Choosing among the T1 and T2′ conditions

Example 1: fluoramine with its N–F bond stretched to 2.45 Å, in 6-31G

Fluoramine (FH₂N, SMILES NF), with its N–F bond stretched from 1.40 to 2.45 Å. Its nuclei are fixed at these points, in Å:
N −1.184 0.189 0
F 1.252 −0.075 0
H3 −1.49 −0.323 −0.83
H4 −1.49 −0.323 0.83
We keep 14 electrons in 20 localized RHF/6-31G orbitals, and freeze 4 core electrons. Filled in Hartree–Fock: 1 = sp(N), 2 = σ(N–F), 3 = σ(N–H3), 4 = σ(N–H4), 5 = s(F), 6 = pz(F), 7 = p(F). Empty: 8 = σ*(N–F), 9 = σ*(N–H3), 10 = σ*(N–H4). Outer (empty, and beyond the valence shells): 11–14 = s, px, py, pz on N; 15–18 = s, px, py, pz on F; 19 = s on H3; 20 = s on H4.

H is the Hamiltonian in these orbitals, defined by its integrals rounded to doubles, and E₀ is its lowest singlet energy, in this finite basis and not the continuum. Energies are in millihartree, measured from the Hartree–Fock energy, rounded to −154.74031 hartree. Hartree–Fock means the solution that our iterations reach, which need not be the lowest. Bounds are proved, rounding errors included, and other numbers are only computed. The bounds are rounded outwards, and the windows between them come from the printed numbers. A solve can stop short of its optimum, usually by under 0.1 millihartree, so two solves of the same program can differ slightly.

A lower bound L comes from a semidefinite program that writes H − L as a sum of squares, plus terms that vanish at this electron number and spin. The P, Q and G conditions supply the squares O†O in which O is a sum of terms a_p a_q (P), of terms a†_p a†_q (Q), or of terms a†_p a_q and a constant (G). The T2′ condition supplies (C + u)†(C + u) + (C + v)(C + v)†, whose three-body parts cancel. Here C is a sum of cubic terms a†_p a_q a_r, and u and v are sums of single annihilators. The T1 condition supplies C†C + CC† with C a sum of terms a_p a_q a_r. For a singlet, T1 and T2′ each split by the spin of C, into a doublet and a quartet part. The quartet part of T2′ has no u or v, so it is plain T2. The dual program minimizes the energy over one- and two-electron density matrices that give the vanishing terms a zero mean and no allowed square a negative one. No real state need have these relaxed density matrices. A square's mean is a quadratic form in its coefficients, so each condition says that this form's matrix has no negative eigenvalue. To write it, we normal-order the terms with respect to Hartree–Fock, and count distinct products of spin-orbital operators as orthonormal.

An upper bound comes from a trial state, for which we try two or more choices of orbitals and starting point, suggested by a rough solve with the whole T2′ doublet, and keep the most promising. Apart from the bound, we compute the state's second-order perturbation correction, from a random sample of its terms if there are too many to sum.

A selected-CI trial state of about 1 million determinants in atom-centred orbitals gives E₀ ≤ −352.2, and second-order perturbation theory would lower its energy by 0.26. P, Q and G give E₀ ≥ −408.3, so the window between the bounds is 56.1 wide.

P, Q, G and the whole T2′ doublet give E₀ ≥ −357.0, a window of 4.8. With all of T1 and the T2 quartet as well, E₀ ≥ −354.6, a window of 2.4.

In full, the cubic conditions have 2660 rows (T1 doublet), 1140 rows (T1 quartet), 8000 rows (T2′ doublet) and 3800 rows (T2 quartet), one for each independent cubic term. We now start again without them, and add only some at a time, chosen by where their three orbital indices lie. Each round tries several additions, and keeps the one that gains most per new row. We stop after nine rounds, or sooner if we have fewer than four additions to try, or if what is left to gain is under 3% of the rise from our first bound to the whole T2′ doublet's. The sets of orbitals are these.
set | what it holds | orbitals
occupied | the filled orbitals | 1–7
F | the orbitals that involve F | 2, 5–8, 15–18
empty | the empty orbitals | 8–20
correlated | the orbitals whose occupation changes most in the trial state | 1–4, 8–10

Before trying a change, we find the lowest and the fifth-lowest eigenvalue of the enlarged matrix at the present relaxed density matrices, in thousandths. A negative eigenvalue is a violation, and any above −0.05 is shown as 0.

For each cubic condition we consider all its rows, those with a repeated index, and those with at least one, two or three indices in each set. A round's candidates are the ones that would add at least 20 rows and at least 25% to our cubic rows, with only one of each size for each condition. If there are more than nine, we make a quick estimate of the lowest eigenvalue with each, and try the six with the lowest ratio of that to √(new rows), and three others at random.

Round 1. We try 9 of the 43 candidates.
addition | new rows | lowest eigenvalue | fifth
(a) T1 doublet, all three indices in the correlated set | 112 | −16.4 | −3.5
(b) T1 doublet, at least two indices in the correlated set | 749 | −19.6 | −6.4
(c) T1 doublet, at least one index in the correlated set | 1932 | −21.4 | −7.1
(d) T1 doublet, at least two indices in the empty set | 1911 | −3.0 | −2.2
(e) T1 doublet, in full | 2660 | −21.5 | −7.3
(f) T1 quartet, all three indices in the correlated set | 35 | −4.3 | 0
(g) T2′ doublet, all three indices in the correlated set | 343 | −13.1 | −8.4
(h) T2 quartet, all three indices in the correlated set | 147 | −8.4 | −5.3
(i) T2 quartet, at least two indices in the empty set | 2743 | −5.6 | −3.9
Gains (here and below, from the unrounded bounds), largest first: (e) 16.7, (c) 10.2, (i) 8.5, (g) 7.7, (b) 5.5, (h) 3.6, (a) 1.5, (d) 0.97, (f) 0.59.
We add (h), which gives E₀ ≥ −404.7, a window of 52.5.

Round 2, with 147 rows of T2 quartet. We try 9 of the 44 candidates.
addition | new rows | lowest eigenvalue | fifth
(a) T1 doublet, all three indices in the correlated set | 112 | −12.3 | −0.9
(b) T1 doublet, at least two indices in the correlated set | 749 | −16.0 | −4.2
(c) T1 doublet, at least one index in the correlated set | 1932 | −17.7 | −5.4
(d) T1 doublet, at least two indices in the F set | 1131 | −7.2 | −5.1
(e) T1 doublet, at least one index in the F set | 2220 | −16.8 | −5.4
(f) T1 doublet, in full | 2660 | −17.7 | −5.7
(g) T1 quartet, all three indices in the F set | 84 | −2.3 | −1.9
(h) T2′ doublet, all three indices in the correlated set | 343 | −6.6 | −3.8
(i) T2 quartet, at least one index in the occupied set | 2648 | −6.9 | −6.3
Gains, largest first: (f) 14.0, (i) 12.0, (e) 8.8, (c) 7.8, (d) 7.8, (h) 4.3, (b) 3.7, (g) 1.3, (a) 0.54.
We add (g), which gives E₀ ≥ −403.4, a window of 51.2.

Round 3, with 147 rows of T2 quartet and 84 rows of T1 quartet. We try 9 of the 45 candidates.
addition | new rows | lowest eigenvalue | fifth
(a) T1 doublet, all three indices in the correlated set | 112 | −10.4 | −1.0
(b) T1 doublet, at least two indices in the correlated set | 749 | −14.1 | −4.3
(c) T1 doublet, at least one index in the correlated set | 1932 | −15.9 | −5.5
(d) T1 doublet, at least one index in the F set | 2220 | −15.1 | −4.6
(e) T1 quartet, at least two indices in the correlated set | 301 | −4.6 | −1.6
(f) T2′ doublet, all three indices in the correlated set | 343 | −6.5 | −3.9
(g) T2′ doublet, at least two indices in the correlated set | 2254 | −16.0 | −9.7
(h) T2′ doublet, a repeated index | 1160 | −6.3 | −3.8
(i) T2 quartet, at least one index in the F set | 3098 | −7.4 | −6.0
Gains, largest first: (g) 22.6, (i) 8.4, (d) 7.7, (c) 7.4, (h) 5.8, (f) 4.3, (b) 3.7, (e) 0.50, (a) 0.49.
We add (f), which gives E₀ ≥ −399.1, a window of 46.9.

Round 4, with 147 rows of T2 quartet, 84 rows of T1 quartet and 343 rows of T2′ doublet. We try 9 of the 45 candidates.
addition | new rows | lowest eigenvalue | fifth
(a) T1 doublet, at least two indices in the correlated set | 749 | −11.8 | −2.4
(b) T1 doublet, at least one index in the correlated set | 1932 | −14.3 | −4.2
(c) T1 doublet, at least one index in the F set | 2220 | −13.7 | −4.6
(d) T1 doublet, in full | 2660 | −14.3 | −4.8
(e) T1 quartet, at least two indices in the occupied set | 274 | −5.1 | −2.1
(f) T1 quartet, at least one index in the occupied set | 780 | −6.2 | −3.7
(g) T2′ doublet, all three indices in the F set | 721 | −9.4 | −5.0
(h) T2 quartet, at least two indices in the occupied set | 967 | −4.9 | −2.1
(i) T2 quartet, at least one index in the correlated set | 2639 | −6.6 | −5.8
Gains, largest first: (g) 15.9, (d) 10.2, (c) 7.2, (i) 7.2, (b) 4.7, (a) 1.5, (h) 1.3, (f) 1.1, (e) 0.33.
We add (g), which gives E₀ ≥ −383.2, a window of 31.0.

Round 5, with 147 rows of T2 quartet, 84 rows of T1 quartet and 1064 rows of T2′ doublet. We try 9 of the 38 candidates.
addition | new rows | lowest eigenvalue | fifth
(a) T1 doublet, at least two indices in the correlated set | 749 | −10.7 | −2.1
(b) T1 doublet, at least one index in the correlated set | 1932 | −13.1 | −3.9
(c) T1 doublet, at least one index in the F set | 2220 | −12.6 | −3.9
(d) T1 doublet, in full | 2660 | −13.2 | −4.2
(e) T1 quartet, at least one index in the F set | 891 | −6.9 | −3.5
(f) T1 quartet, at least two indices in the empty set | 782 | −4.5 | −1.0
(g) T1 quartet, at least one index in the correlated set | 805 | −6.9 | −3.4
(h) T2′ doublet, at least one index in the occupied set | 4890 | −11.7 | −8.3
(i) T2′ doublet, at least two indices in the empty set | 5190 | −9.9 | −6.7
Gains, largest first: (h) 24.6, (i) 20.4, (d) 6.6, (b) 4.5, (c) 3.7, (a) 1.3, (g) 0.59, (e) 0.56, (f) 0.35.
We add (h), which gives E₀ ≥ −358.6, a window of 6.4.

Round 6, with 147 rows of T2 quartet, 84 rows of T1 quartet and 5954 rows of T2′ doublet. We try 9 of the 13 candidates.
addition | new rows | lowest eigenvalue | fifth
(a) T1 doublet, at least one index in the correlated set | 1932 | −3.1 | −1.9
(b) T1 doublet, at least one index in the F set | 2220 | −2.5 | −2.1
(c) T1 doublet, at least two indices in the empty set | 1911 | 0 | 0
(d) T1 doublet, at least one index in the empty set | 2548 | −2.4 | −2.1
(e) T1 doublet, in full | 2660 | −3.1 | −2.2
(f) T2′ doublet, in full | 2046 | −2.1 | −0.7
(g) T2 quartet, at least one index in the occupied set | 2648 | −2.5 | −0.7
(h) T2 quartet, at least one index in the F set | 3098 | −2.6 | −1.0
(i) T2 quartet, at least one index in the correlated set | 2639 | −2.6 | −1.0
Gains, largest first: (f) 2.1, (d) 2.0, (e) 2.0, (b) 1.8, (a) 1.6, (i) 0.30, (h) 0.19, (g) 0.13, (c) 0.05.
We add (f), which gives E₀ ≥ −356.6, a window of 4.4.

Round 7, with 147 rows of T2 quartet, 84 rows of T1 quartet and 8000 rows of T2′ doublet.
addition | new rows | lowest eigenvalue | fifth
(a) T1 doublet, at least one index in the F set | 2220 | −5.5 | −2.1
(b) T1 doublet, at least one index in the empty set | 2548 | −2.3 | −2.1
(c) T1 doublet, in full | 2660 | −5.7 | −2.1
(d) T2 quartet, at least one index in the occupied set | 2648 | −2.1 | −1.1
(e) T2 quartet, at least one index in the F set | 3098 | −2.2 | −1.1
(f) T2 quartet, at least two indices in the empty set | 2686 | −0.7 | 0
(g) T2 quartet, at least one index in the empty set | 3530 | −2.2 | −1.1
(h) T2 quartet, at least one index in the correlated set | 2639 | −2.1 | −1.1
(i) T2 quartet, in full | 3653 | −2.2 | −1.1
Gains, largest first: (b) 1.8, (c) 1.8, (a) 1.7, (g) 0.47, (e) 0.40, (h) 0.38, (i) 0.38, (d) 0.33, (f) 0.00.
We add (a), which gives E₀ ≥ −354.8, a window of 2.6.

Example 2: the molecule BeHN (SMILES [Be]=[NH]) with its N–H bond stretched to 1.35 Å, in 6-31G

The definitions and methods carry over from above, with every symbol now referring to this example.

The molecule BeHN (SMILES [Be]=[NH]), with its N–H bond stretched from 1.00 to 1.35 Å. Its nuclei are fixed at these points, in Å:
Be 0 0 1.032
N 0 0 −0.347
H 0 0 −1.697
We keep 8 electrons in 18 localized RHF/6-31G orbitals, and freeze 4 core electrons. Filled in Hartree–Fock: 1 = σ(Be–N), 2 = πx(Be–N), 3 = πy(Be–N), 4 = σ(N–H). Empty: 5 = sp(Be), 6 = σ*(Be–N), 7 = πx*(Be–N), 8 = πy*(Be–N), 9 = σ*(N–H). Outer (empty, and beyond the valence shells): 10–13 = s, px, py, pz on Be; 14–17 = s, px, py, pz on N; 18 = s on H.

Energies are in millihartree, measured from the Hartree–Fock energy, rounded to −69.46064 hartree.

A selected-CI trial state of about 200,000 determinants in natural orbitals gives E₀ ≤ −183.7, and second-order perturbation theory would lower its energy by 0.02. P and G alone give E₀ ≥ −232.6, so the window between the bounds is 48.9 wide.

P, Q, G and the whole T2′ doublet give E₀ ≥ −185.3, a window of 1.6. All of T1 and the T2 quartet add less than 0.1 to that.

In full, the cubic conditions have 1938 rows (T1 doublet), 816 rows (T1 quartet), 5832 rows (T2′ doublet) and 2754 rows (T2 quartet), one for each independent cubic term. The sets of orbitals are these.
set | what it holds | orbitals
occupied | the filled orbitals | 1–4
empty | the empty orbitals | 5–18
valence | the valence orbitals | 1–9
correlated | the orbitals whose occupation changes most in the trial state | 2, 3

We also try Q in every round until we add it.

Round 1. We try Q and 9 of the 49 candidates.
addition | new rows | lowest eigenvalue | fifth
(a) Q, in full | 324 | −248.5 | 0
(b) T1 doublet, at least two indices in the occupied set | 244 | −208.0 | −198.1
(c) T1 doublet, all three indices in the valence set | 240 | −244.5 | −51.8
(d) T1 doublet, at least two indices in the correlated set | 66 | −171.2 | −159.4
(e) T1 quartet, at least two indices in the valence set | 408 | −5.1 | −3.6
(f) T2′ doublet, all three indices in the occupied set | 64 | −213.3 | −43.0
(g) T2′ doublet, at least one index in the occupied set | 3088 | −276.6 | −63.9
(h) T2′ doublet, at least one index in the empty set | 5768 | −36.5 | −26.5
(i) T2′ doublet, at least two indices in the correlated set | 200 | −222.2 | −45.7
(j) T2 quartet, at least two indices in the correlated set | 82 | −164.1 | −5.7
Gains (here and below, from the unrounded bounds), largest first: (g) 45.2, (h) 38.7, (c) 16.9, (a) 16.6, (b) 8.9, (f) 7.0, (i) 6.5, (d) 5.1, (j) 4.3, (e) 0.83.
We add (f), which gives E₀ ≥ −225.6, a window of 41.9.

Round 2, with 64 rows of T2′ doublet. We try Q and 9 of the 47 candidates.
addition | new rows | lowest eigenvalue | fifth
(a) Q, in full | 324 | −85.3 | 0
(b) T1 doublet, all three indices in the valence set | 240 | −77.9 | −10.0
(c) T1 doublet, at least two indices in the valence set | 969 | −81.7 | −80.0
(d) T1 doublet, a repeated index | 306 | −44.5 | −41.7
(e) T2′ doublet, at least two indices in the occupied set | 672 | −65.4 | −16.9
(f) T2′ doublet, at least one index in the occupied set | 3024 | −113.4 | −22.0
(g) T2′ doublet, all three indices in the empty set | 2744 | −4.3 | −0.9
(h) T2′ doublet, all three indices in the valence set | 665 | −105.7 | −23.3
(i) T2′ doublet, at least two indices in the valence set | 2852 | −111.3 | −27.7
(j) T2 quartet, in full | 2754 | −16.3 | −12.1
Gains, largest first: (f) 38.2, (i) 37.8, (h) 18.4, (e) 15.5, (c) 14.2, (j) 14.1, (b) 9.9, (a) 9.6, (d) 4.6, (g) 0.59.
We add (b), which gives E₀ ≥ −215.7, a window of 32.0.

Round 3, with 64 rows of T2′ doublet and 240 rows of T1 doublet. We try Q and 9 of the 42 candidates.
addition | new rows | lowest eigenvalue | fifth
(a) Q, in full | 324 | −10.3 | 0
(b) T1 doublet, a repeated index | 234 | −2.6 | −1.2
(c) T1 quartet, all three indices in the empty set | 364 | 0 | 0
(d) T2′ doublet, at least two indices in the occupied set | 672 | −8.3 | −4.5
(e) T2′ doublet, at least one index in the occupied set | 3024 | −28.7 | −13.3
(f) T2′ doublet, all three indices in the empty set | 2744 | −1.3 | −0.3
(g) T2′ doublet, in full | 5768 | −29.2 | −15.5
(h) T2′ doublet, all three indices in the valence set | 665 | −14.4 | −9.1
(i) T2′ doublet, at least two indices in the valence set | 2852 | −25.2 | −14.5
(j) T2′ doublet, at least one index in the valence set | 5039 | −29.2 | −15.4
Gains, largest first: (g) 30.4, (j) 30.3, (e) 28.3, (i) 27.9, (d) 9.2, (h) 8.5, (a) 1.9, (b) 1.2, (f) 0.29, (c) 0.01.
We add (d), which gives E₀ ≥ −206.5, a window of 22.8.

Round 4, with 736 rows of T2′ doublet and 240 rows of T1 doublet. We try Q and 9 of the 34 candidates.
addition | new rows | lowest eigenvalue | fifth
(a) Q, in full | 324 | −7.7 | 0
(b) T1 quartet, at least one index in the valence set | 732 | −0.9 | 0
(c) T2′ doublet, at least one index in the occupied set | 2352 | −18.6 | −7.3
(d) T2′ doublet, all three indices in the empty set | 2744 | −5.0 | −3.6
(e) T2′ doublet, in full | 5096 | −19.9 | −8.9
(f) T2′ doublet, all three indices in the valence set | 425 | −12.9 | −5.6
(g) T2′ doublet, at least two indices in the valence set | 2180 | −17.4 | −8.2
(h) T2′ doublet, at least one index in the valence set | 4367 | −19.9 | −8.9
(i) T2′ doublet, a repeated index | 728 | −10.4 | −3.8
(j) T2 quartet, at least one index in the correlated set | 834 | −3.3 | −0.7
Gains, largest first: (e) 21.2, (h) 21.1, (c) 19.1, (g) 18.7, (f) 8.8, (i) 6.8, (d) 5.1, (a) 1.8, (j) 0.16, (b) 0.00.
We add (f), which gives E₀ ≥ −197.6, a window of 13.9.

Round 5, with 1161 rows of T2′ doublet and 240 rows of T1 doublet. We try Q and 9 of the 29 candidates.
addition | new rows | lowest eigenvalue | fifth
(a) Q, in full | 324 | −4.4 | 0
(b) T1 doublet, at least two indices in the valence set | 729 | −3.0 | −1.0
(c) T1 doublet, at least one index in the correlated set | 450 | −1.3 | 0
(d) T2′ doublet, at least one index in the occupied set | 2052 | −7.1 | −3.0
(e) T2′ doublet, in full | 4671 | −7.7 | −3.6
(f) T2′ doublet, at least two indices in the valence set | 1755 | −5.5 | −2.8
(g) T2′ doublet, at least one index in the valence set | 3942 | −7.6 | −3.6
(h) T2′ doublet, at least one index in the correlated set | 1026 | −4.0 | −1.8
(i) T2 quartet, at least one index in the occupied set | 1480 | −0.6 | −0.3
(j) T2 quartet, at least one index in the valence set | 2430 | −1.0 | −0.5
Gains, largest first: (e) 12.4, (g) 12.3, (d) 10.8, (f) 9.8, (h) 6.6, (a) 0.83, (b) 0.74, (j) 0.54, (i) 0.16, (c) 0.03.
We add (h), which gives E₀ ≥ −191.0, a window of 7.3.

Round 6, with 2187 rows of T2′ doublet and 240 rows of T1 doublet. We try Q and 9 of the 23 candidates.
addition | new rows | lowest eigenvalue | fifth
(a) Q, in full | 324 | −2.1 | 0
(b) T1 doublet, in full | 1698 | −2.3 | −1.9
(c) T1 doublet, at least one index in the valence set | 1458 | −1.7 | −0.8
(d) T1 quartet, at least two indices in the empty set | 728 | 0 | 0
(e) T2′ doublet, at least one index in the occupied set | 1026 | −2.8 | −0.8
(f) T2′ doublet, in full | 3645 | −3.8 | −1.6
(g) T2′ doublet, at least two indices in the valence set | 1215 | −2.5 | −1.3
(h) T2′ doublet, at least one index in the valence set | 2916 | −3.7 | −1.5
(i) T2 quartet, at least two indices in the valence set | 1377 | −0.1 | 0
(j) T2 quartet, at least one index in the correlated set | 834 | 0 | 0
Gains, largest first: (f) 5.8, (h) 5.7, (g) 4.3, (e) 4.2, (b) 0.68, (c) 0.45, (a) 0.31, (d) 0.00, (i) 0.00, (j) 0.00.
We add (e), which gives E₀ ≥ −186.8, a window of 3.1.

Round 7, with 3213 rows of T2′ doublet and 240 rows of T1 doublet. We try Q and 9 of the 13 candidates.
addition | new rows | lowest eigenvalue | fifth
(a) Q, in full | 324 | −0.5 | 0
(b) T1 doublet, at least two indices in the empty set | 1554 | 0 | 0
(c) T1 doublet, in full | 1698 | −0.6 | −0.3
(d) T1 doublet, at least one index in the valence set | 1458 | −0.2 | 0
(e) T2′ doublet, in full | 2619 | −0.8 | −0.4
(f) T2′ doublet, at least one index in the valence set | 1890 | −0.7 | −0.4
(g) T2 quartet, at least one index in the occupied set | 1480 | 0 | 0
(h) T2 quartet, at least one index in the empty set | 2730 | −0.1 | 0
(i) T2 quartet, at least two indices in the valence set | 1377 | 0 | 0
(j) T2 quartet, at least one index in the valence set | 2430 | −0.1 | 0
Gains, largest first: (f) 1.5, (e) 1.5, (a) 0.00, (b) 0.00, (c) 0.00, (d) 0.00, (g) 0.00, (h) 0.00, (i) 0.00, (j) 0.00.
We add (f), which gives E₀ ≥ −185.4, a window of 1.7.

Example 3: iminoborane with its B–H3 bond stretched to 2.35 Å, in 6-31G*

The definitions and methods carry over from above, with every symbol now referring to this example.

Iminoborane (BH₂N, SMILES B=N), with its B–H3 bond stretched from 1.14 to 2.35 Å. Its nuclei are fixed at these points, in Å:
B 0 0 0.611
N 0 0 −0.629
H3 0 0 2.961
H4 0 0 −1.618
We keep 10 electrons in 30 localized RHF/6-31G* orbitals, and freeze 4 core electrons. Filled in Hartree–Fock: 1 = σ(B–N), 2 = πx(B–N), 3 = πy(B–N), 4 = σ(B–H3), 5 = σ(N–H4). Empty: 6 = σ*(B–N), 7 = πx*(B–N), 8 = πy*(B–N), 9 = σ*(B–H3), 10 = σ*(N–H4). Outer (empty, and beyond the valence shells): 11–19 = s, px, py, pz, dxy, dyz, dz², dxz, dx²−y² on B; 20–28 = s, px, py, pz, dxy, dyz, dz², dxz, dx²−y² on N; 29 = s on H3; 30 = s on H4.

Energies are in millihartree, measured from the Hartree–Fock energy, rounded to −80.10384 hartree.

A selected-CI trial state of about 1 million determinants in natural orbitals gives E₀ ≤ −309.9, and second-order perturbation theory would lower its energy by 0.89. P, Q and G give E₀ ≥ −369.1, so the window between the bounds is 59.2 wide.

P, Q, G and the whole T2′ doublet give E₀ ≥ −313.2, a window of 3.3. All of T1 and the T2 quartet add less than 0.1 to that.

In full, the cubic conditions have 8990 rows (T1 doublet), 4060 rows (T1 quartet), 27000 rows (T2′ doublet) and 13050 rows (T2 quartet), one for each independent cubic term. The sets of orbitals are these.
set | what it holds | orbitals
occupied | the filled orbitals | 1–5
empty | the empty orbitals | 6–30
N | the orbitals that involve N | 1–3, 5–8, 10, 20–28
correlated | the orbitals whose occupation changes most in the trial state | 1–10, 21, 22

Round 1. We try 9 of the 54 candidates.
addition | new rows | lowest eigenvalue | fifth
(a) T1 doublet, all three indices in the occupied set | 40 | 0 | 0
(b) T1 doublet, all three indices in the correlated set | 572 | −11.2 | −5.5
(c) T2′ doublet, all three indices in the occupied set | 125 | −4.5 | 0
(d) T2′ doublet, at least two indices in the occupied set | 2000 | −18.5 | −8.3
(e) T2′ doublet, at least one index in the N set | 24803 | −26.2 | −19.3
(f) T2′ doublet, all three indices in the correlated set | 1728 | −29.3 | −17.3
(g) T2′ doublet, a repeated index | 2640 | −19.7 | −5.7
(h) T2 quartet, all three indices in the correlated set | 792 | −11.5 | −7.7
(i) T2 quartet, in full | 13050 | −13.6 | −10.4
Gains (here and below, from the unrounded bounds), largest first: (e) 54.4, (d) 22.0, (i) 18.1, (f) 9.7, (g) 4.5, (h) 3.0, (b) 1.4, (c) 0.03, (a) 0.00.
We add (d), which gives E₀ ≥ −347.1, a window of 37.2.

Round 2, with 2000 rows of T2′ doublet. We try 9 of the 46 candidates.
addition | new rows | lowest eigenvalue | fifth
(a) T1 quartet, all three indices in the N set | 680 | −0.8 | 0
(b) T1 quartet, at least one index in the correlated set | 3244 | −1.1 | −0.8
(c) T2′ doublet, at least one index in the occupied set | 9375 | −13.0 | −7.3
(d) T2′ doublet, all three indices in the N set | 4225 | −9.1 | −3.7
(e) T2′ doublet, all three indices in the correlated set | 1078 | −8.5 | −6.5
(f) T2′ doublet, at least two indices in the correlated set | 7504 | −12.2 | −9.0
(g) T2′ doublet, at least one index in the correlated set | 19168 | −15.2 | −10.3
(h) T2′ doublet, a repeated index | 2200 | −5.7 | −3.5
(i) T2 quartet, at least two indices in the empty set | 12125 | −2.3 | −0.8
Gains, largest first: (g) 33.6, (c) 29.7, (f) 27.3, (d) 17.3, (e) 11.2, (h) 7.2, (i) 2.0, (a) 0.00, (b) 0.00.
We add (e), which gives E₀ ≥ −336.0, a window of 26.1.

Round 3, with 3078 rows of T2′ doublet. We try 9 of the 42 candidates.
addition | new rows | lowest eigenvalue | fifth
(a) T1 doublet, at least two indices in the correlated set | 3164 | −1.3 | −0.5
(b) T1 quartet, at least two indices in the empty set | 3800 | 0 | 0
(c) T2′ doublet, at least one index in the occupied set | 8640 | −6.9 | −2.8
(d) T2′ doublet, all three indices in the N set | 3577 | −4.5 | −1.4
(e) T2′ doublet, at least two indices in the N set | 13552 | −6.3 | −2.2
(f) T2′ doublet, at least one index in the N set | 21766 | −8.0 | −3.1
(g) T2′ doublet, at least two indices in the correlated set | 6426 | −4.3 | −2.0
(h) T2′ doublet, at least one index in the correlated set | 18090 | −8.2 | −3.6
(i) T2 quartet, at least one index in the correlated set | 10296 | −1.0 | −0.6
Gains, largest first: (h) 22.4, (f) 22.2, (c) 19.9, (e) 17.7, (g) 16.1, (d) 10.5, (i) 1.4, (a) 0.02, (b) 0.00.
We add (d), which gives E₀ ≥ −325.5, a window of 15.6.

Round 4, with 6655 rows of T2′ doublet. We try 9 of the 34 candidates.
addition | new rows | lowest eigenvalue | fifth
(a) T1 doublet, all three indices in the empty set | 5200 | 0 | 0
(b) T1 quartet, at least one index in the empty set | 4050 | 0 | 0
(c) T2′ doublet, at least one index in the occupied set | 7044 | −4.1 | −2.0
(d) T2′ doublet, in full | 20345 | −5.0 | −2.7
(e) T2′ doublet, at least two indices in the N set | 9975 | −3.0 | −1.3
(f) T2′ doublet, at least one index in the N set | 18189 | −4.7 | −2.3
(g) T2′ doublet, at least two indices in the correlated set | 4662 | −2.6 | −1.7
(h) T2′ doublet, at least one index in the correlated set | 14856 | −4.9 | −2.7
(i) T2 quartet, all three indices in the empty set | 7500 | 0 | 0
Gains, largest first: (d) 12.3, (h) 12.1, (f) 11.7, (c) 10.4, (g) 8.6, (e) 7.2, (a) 0.01, (b) 0.01, (i) 0.01.
We add (g), which gives E₀ ≥ −317.0, a window of 7.1.

Round 5, with 11317 rows of T2′ doublet. We try 9 of the 29 candidates.
addition | new rows | lowest eigenvalue | fifth
(a) T1 doublet, all three indices in the empty set | 5200 | 0 | 0
(b) T1 doublet, at least one index in the empty set | 8950 | −0.7 | −0.3
(c) T1 doublet, at least one index in the correlated set | 7052 | −0.7 | −0.1
(d) T1 doublet, in full | 8990 | −0.7 | −0.3
(e) T2′ doublet, at least one index in the occupied set | 4272 | −1.5 | −0.6
(f) T2′ doublet, in full | 15683 | −1.8 | −0.7
(g) T2′ doublet, at least two indices in the N set | 6531 | −0.7 | −0.3
(h) T2′ doublet, at least one index in the N set | 13626 | −1.7 | −0.6
(i) T2′ doublet, at least one index in the correlated set | 10194 | −1.6 | −0.6
Gains, largest first: (f) 3.7, (i) 3.5, (h) 3.4, (e) 2.9, (g) 1.8, (a) 0.00, (b) 0.00, (c) 0.00, (d) 0.00.
We add (e), which gives E₀ ≥ −314.0, a window of 4.1.